Contact forces on a line: energy bounds for ABC with masses 2 : 1 : 2

Particles on a continuous line, at zero total momentum, have H = Σpᵢ²/2mᵢ − Σgᵢⱼ δ(xᵢ − xⱼ), with ħ = 1, masses m_A = 2, m_B = 1 and m_C = 2, and couplings g_AC = 2, g_BC = 3 and g_AB = 1, 2 or 5. Bound the bottom E of the spectrum of ABC, and test its stability.

Bounds given as decimals are rounded outwards (lower ones down, upper ones up), and decimal values of ε down. Percentages come from the printed numbers.

Pairs. If the kinetic energy is shared out as Σaᵢⱼpᵢⱼ², with pᵢⱼ conjugate to xᵢ − xⱼ, each attractive pair contributes at least −g²/4a. With μ the reduced mass, the naive a = 1/(4μ) drops the pairs' overall motion, and Hall and Post's a = (mᵢ + mⱼ)/(2μΣm) does not. Their optimized version also mixes spectators' momenta into each pᵢⱼ (particles are numbered alphabetically). Percentages are gaps to the best upper bound, relative to its size.
For g_AB = 1, the attractive pairs AB, AC and BC get a = (3/8, 1/4, 3/8) and E ≥ −2/3 − 4 − 6 = −32/3 (64%), or a = (9/20, 2/5, 9/20) and E ≥ −5/9 − 5/2 − 5 = −145/18 (24%). With p₁₂ = (p₁ − p₂)/2 + (1/18)p₃, p₁₃ = (p₁ − p₃)/2 − (1/6)p₂ and p₂₃ = (p₂ − p₃)/2 − (3/14)p₁, the shares can be a = (0.25242, 0.39889, 0.62777), rounded down, and E ≥ −7.082 (8.8%).
For g_AB = 2, the attractive pairs AB, AC and BC get a = (3/8, 1/4, 3/8) and E ≥ −8/3 − 4 − 6 = −38/3 (52%), or a = (9/20, 2/5, 9/20) and E ≥ −20/9 − 5/2 − 5 = −175/18 (16%). With p₁₂ = (p₁ − p₂)/2 + (1/16)p₃, p₁₃ = (p₁ − p₃)/2 − (1/12)p₂ and p₂₃ = (p₂ − p₃)/2 − (1/7)p₁, the shares can be a = (0.39747, 0.35209, 0.56310), rounded down, and E ≥ −9.352 (12%).
For g_AB = 5, the attractive pairs AB, AC and BC get a = (3/8, 1/4, 3/8) and E ≥ −50/3 − 4 − 6 = −80/3 (56%), or a = (9/20, 2/5, 9/20) and E ≥ −125/9 − 5/2 − 5 = −385/18 (25%). With p₁₂ = (p₁ − p₂)/2 + (3/34)p₃, p₁₃ = (p₁ − p₃)/2 + (5/38)p₂ and p₂₃ = (p₂ − p₃)/2 + (1/22)p₁, the shares can be a = (0.6255, 0.2668, 0.4271), rounded down, and E ≥ −19.01 (11%).

Orderings. Cut space into the orderings of the particles, and split each contact's g into shares y and y′ for the two orderings that meet there. In one ordering, give the particles numbers u that step up by y from left to right. Completing the squares |∂ᵢΨ + 2mᵢuᵢΨ|², with Σmu shifted to 0, absorbs those shares and leaves the energy ε = −2[Σmu² − (Σmu)²/Σm], so E ≥ min ε. One choice is y = g/2. Another is Barta's, 2mᵢuᵢ = −∂ᵢ ln ψ for ψ = exp(−Σκᵢⱼ|xᵢ − xⱼ|) with κ = μg, and then ε is ψ's local energy. Mirror images are counted together.
For g_AB = 1, κ = 2/3 (AB), 2 (AC) and 2 (BC).
ordering | ε for y = g/2 | 2mu from ψ | its ε
ABC | −42/5 | −8/3, −4/3, 4 | −20/3
ACB | −42/5 | −8/3, 0, 8/3 | −16/3
BAC | −18/5 | −8/3, −4/3, 4 | −8
Halving is limited by ABC, where u = (0, 1/2, 2) and E ≥ −2[33/4 − (9/2)²/5] = −42/5 (29%). Barta's choice is limited by BAC, and gives E ≥ −8 (23%).
For g_AB = 2, κ = 4/3 (AB), 2 (AC) and 2 (BC).
ordering | ε for y = g/2 | 2mu from ψ | its ε
ABC | −63/5 | −10/3, −2/3, 4 | −7
ACB | −42/5 | −10/3, 0, 10/3 | −25/3
BAC | −28/5 | −10/3, −2/3, 4 | −29/3
Halving is limited by ABC, where u = (0, 1, 5/2) and E ≥ −2[27/2 − 6²/5] = −63/5 (51%). Barta's choice is limited by BAC, and gives E ≥ −29/3 (16%).
For g_AB = 5, κ = 10/3 (AB), 2 (AC) and 2 (BC).
ordering | ε for y = g/2 | 2mu from ψ | its ε
ABC | −162/5 | −16/3, 4/3, 4 | −12
ACB | −42/5 | −16/3, 0, 16/3 | −64/3
BAC | −82/5 | −16/3, 4/3, 4 | −56/3
Halving is limited by ABC, where u = (0, 5/2, 4) and E ≥ −2[153/4 − (21/2)²/5] = −162/5 (89%). Barta's choice is limited by ACB, and gives E ≥ −64/3 (25%).

Best shares. Maximizing min ε, with y + y′ ≥ g at each contact, is a convex problem, whose solution is rounded here. The last column compares its multipliers with the orderings' probabilities in the best one-term trial state, each rounded so that they add up to 1. For g_AB = 1:
ordering | y | ε | probability
ABC | 0.096, 1.584 | −6.531 | 0.285 / 0.287
ACB | 0.796, 1.416 | −6.533 | 0.388 / 0.415
BAC | 0.904, 1.204 | −6.529 | 0.327 / 0.298
So E ≥ −6.533, and with six decimals in y, E ≥ −6.531 (0.34%, 0.05 s).
For g_AB = 2:
ordering | y | ε | probability
ABC | 0.626, 1.392 | −8.380 | 0.283 / 0.299
ACB | 0.896, 1.608 | −8.370 | 0.374 / 0.374
BAC | 1.374, 1.104 | −8.373 | 0.343 / 0.327
So E ≥ −8.380, and with six decimals in y, E ≥ −8.374 (0.22%, 0.01 s).
For g_AB = 5:
ordering | y | ε | probability
ABC | 2.22, 0.63 | −17.26 | 0.302 / 0.340
ACB | 1.22, 2.37 | −17.19 | 0.320 / 0.287
BAC | 2.78, 0.78 | −17.30 | 0.378 / 0.373
So E ≥ −17.30, and with six decimals in y, E ≥ −17.25 (0.70%, 0.01 s).

Upper bounds. The state exp(−Σ c × gap between neighbours) is continuous if each rate c depends only on the two groups that the gap separates, and an ordering then has weight Π1/c, as does its mirror image.
For g_AB = 1, ψ has c = 8/3 (A|BC), 8/3 (B|AC) and 4 (C|AB), and the weighted mean of its ε gives E ≤ −136/21. Rates (2.8, 2.7, 3.9) give −6.495, and a sum of six such terms gives −6.509 (0.5 s).
For g_AB = 2, ψ has c = 10/3 (A|BC), 10/3 (B|AC) and 4 (C|AB), and the weighted mean of its ε gives E ≤ −25/3. Rates (3.5, 3.2, 4) give −8.345, and a sum of six such terms gives −8.356 (0.7 s).
For g_AB = 5, ψ has c = 16/3 (A|BC), 16/3 (B|AC) and 4 (C|AB), and the weighted mean of its ε gives E ≤ −560/33. Rates (5.6, 5.1, 4.3) give −17.07, and a sum of six such terms gives −17.13 (0.6 s).

Result. The same method bounds the fragments, whose energies are the break-up thresholds. For g_AB = 1, −6.531 ≤ E ≤ −6.509. The thresholds obey E(BC) ≥ −3, E(AC) ≥ −2 and E(AB) ≥ −1/3, so ABC is stable by at least 3.5. For g_AB = 2, −8.374 ≤ E ≤ −8.356. The thresholds obey E(BC) ≥ −3, E(AC) ≥ −2 and E(AB) ≥ −4/3, so ABC is stable by at least 5.3. For g_AB = 5, −17.25 ≤ E ≤ −17.13. The thresholds obey E(AB) ≥ −25/3, E(BC) ≥ −3 and E(AC) ≥ −2, so ABC is stable by at least 8.7.